A lower bound from overlapping impurity models for a C₁₂H₁₂ dication with one hexagon in the Hubbard model

The neutral parent is C₁₂H₁₂, with the SMILES C=CC=C1C=C(C=C)C=CC1=C. Its 12 carbons, numbered in that order, have one π orbital each, and the 12 bonds are 1–2–…–8, 9–10–11–12, 4–11 and 6–9. The Hamiltonian is H = −t Σ hᵢⱼ + U Σ nᵢ↑nᵢ↓, where hᵢⱼ = Σσ (c†ᵢσ cⱼσ + h.c.) hops along a bond. Here t = 1 and U = 2, so energies are in units of t.

We bound E₀, the lowest energy of this finite lattice model with 10 π electrons, by writing H as small impurity models plus free electrons.

Bounds are rounded outwards (lower ones down, upper ones up). Gaps and their percentages come from the printed numbers.

The Hückel levels are ±2.290, ±1.711, ±1.458, ±1, ±0.811 and ±0.216, so 10 free electrons close a shell below a gap of 0.595. The best determinant found, which breaks spin symmetry with |n↑ − n↓| up to 0.33, gives −10.290 and a Lanczos vector of spin 0 over 627,264 determinants gives E₀ ≤ −11.061. The difference, 0.771, serves as the correlation energy.

Let P be the spin-summed density matrix of free electrons at a temperature τ. For τ = 0.5, the best of seven tried for single atoms, the chemical potential is −0.44 and the occupations, each rounded from its full value, are 1.95, 1.86, 1.77, 1.51, 1.36, 0.78, 0.43, 0.15, 0.11, 0.04, 0.03 and 0.01. In P, atom i is tied to just one other orbital, its bath fᵢ ∝ Σ Pᵢⱼcⱼ over j ≠ i. Since 2n↑n↓ = (n − 1)² + (n − 1), we take from H, for each atom, the two-orbital piece (nᵢ − 1)² − vΣσ(c†ᵢσfᵢσ + h.c.) + a(nᵢ − 1) + b(Σσ f†ᵢσfᵢσ − 1), with fᵢ normalized. What remains has no interaction, and the lowest energies of all the parts add up to a lower bound, although the fᵢ overlap. A piece's lowest energy is taken over all electron numbers. Below, fᵢ is row i of 100P, rounded and without its smallest entries; v, a and b are tuned; and the slack is the piece's mean in the trial state less its bound.

atom | fᵢ ∝ | v | a | b | energy ≥ | slack
1 | 61c₂ + 12c₃ − 8c₄ − 4c₅ − 3c₁₁ | 0.36 | 0.85 | 0.22 | −0.4436 | 0.044
2 | 61c₁ + 54c₃ − 7c₅ + 6c₄ − 6c₁₁ − 3c₁₂ | 0.64 | 0.77 | 0.47 | −0.8896 | 0.047
3 | 54c₂ + 49c₄ + 12c₁ + 8c₅ − 7c₁₂ − 5c₆ − 5c₁₀ + 5c₁₁ − 4c₉ | 0.48 | 0.87 | 0.33 | −0.6335 | 0.045
4 | 51c₅ + 49c₃ + 43c₁₁ − 12c₉ − 8c₁ + 8c₁₂ + 6c₂ − 5c₇ + 4c₆ | 0.6 | 0.77 | 0.47 | −0.8155 | 0.061
5 | 51c₄ + 50c₆ − 13c₁₀ + 8c₃ − 8c₈ − 7c₂ + 7c₇ − 6c₁₂ + 5c₉ − 4c₁ + 3c₁₁ | 0.46 | 0.82 | 0.31 | −0.5924 | 0.062
6 | 50c₅ + 49c₉ + 47c₇ − 11c₁₁ + 9c₈ + 6c₁₀ − 5c₃ − 5c₁₂ + 4c₄ | 0.59 | 0.8 | 0.46 | −0.8061 | 0.055
7 | 63c₈ + 47c₆ + 7c₅ + 6c₉ − 6c₁₀ − 5c₄ − 3c₁₁ | 0.59 | 0.85 | 0.44 | −0.8106 | 0.084
8 | 63c₇ + 9c₆ − 8c₅ − 8c₉ − 3c₁₀ | 0.35 | 0.89 | 0.21 | −0.4387 | 0.073
9 | 57c₁₀ + 49c₆ − 12c₄ − 8c₈ − 7c₁₂ + 6c₇ + 5c₅ + 5c₁₁ − 4c₃ | 0.53 | 0.78 | 0.39 | −0.6984 | 0.067
10 | 57c₉ + 49c₁₁ − 13c₅ + 10c₁₂ + 6c₆ − 6c₇ − 5c₃ − 3c₈ | 0.51 | 0.79 | 0.37 | −0.6667 | 0.053
11 | 56c₁₂ + 49c₁₀ + 43c₄ − 11c₆ − 6c₂ + 5c₃ + 5c₉ − 3c₁ + 3c₅ − 3c₇ | 0.68 | 0.76 | 0.55 | −0.9565 | 0.058
12 | 56c₁₁ + 10c₁₀ + 8c₄ − 7c₃ − 7c₉ − 6c₅ − 5c₆ − 3c₂ | 0.33 | 0.89 | 0.2 | −0.4096 | 0.064

The 12 pieces add up to at least −8.1612. H's one-body matrix less theirs has eigenvalues e = −2.3453, −1.7917, −1.5491, −1.1932, −1.1612, −1.1597, −1.1558, −1.1275, −1.0523, −0.8705, −0.7332 and −0.1206, and the remainder is Σ e(n − 1) over those orbitals, plus (U/2)(10 − 12) = −2. With 10 electrons Σ e(n − 1) is at least −1.821, so E₀ ≥ −2 − 1.821 − 8.1612 = −11.9822. The 12 pieces' slacks add up to 0.713, which is 77% of the 0.9212 between this and the upper bound. The pieces take so much hopping that the gap at the Fermi level shrinks from 0.595 to almost nothing in the remainder.

With P unrounded, τ sets how far the baths reach. A piece can also be a bond with its baths (orthogonalized to it and each other), any one-body terms and tuned shares of U. Each bound is found and verified in about 0.2 s for atoms and 0.9 s for bonds, and gaps are shares of the correlation energy.

τ | neighbours' share of Σ Pᵢⱼ², i ≠ j | E₀ ≥ from 12 atoms | gap | E₀ ≥ from 12 bonds | gap
0.1 | 82% | −12.259 | 155% | −11.388 | 42%
0.2 | 87% | −12.018 | 124% | −11.405 | 45%
0.3 | 91% | −11.939 | 114% | −11.402 | 44%
0.5 | 95% | −11.934 | 113% | −11.409 | 45%
0.7 | 97% | −11.983 | 120% | −11.425 | 47%
1 | 99% | −12.069 | 131% | −11.451 | 51%
2 | 99.7% | −12.196 | 147% | −11.525 | 60%

Without baths, the bounds and gaps are −14.541 (451%) for atoms, −13.114 (266%) for bonds, −12.134 (139%) for triples and −11.656 (77%) for connected sets of four. At best, −11.388 ≤ E₀ ≤ −11.061. At other U, the best of those temperatures give:

U | best determinant | E₀ ≤ | τ | E₀ ≥ from atoms | gap | τ | E₀ ≥ from bonds | gap
0.5 | −13.4668 | −13.5166 | 0.1 | −13.6129 | 193% | 0.1 | −13.5428 | 53%
1 | −12.401 | −12.599 | 0.2 | −12.942 | 173% | 0.1 | −12.691 | 46%
4 | −7.196 | −8.951 | 0.7 | −10.682 | 99% | 1 | −9.664 | 41%
8 | −4.985 | −6.923 | 1 | −9.681 | 142% | 1 | −8.027 | 57%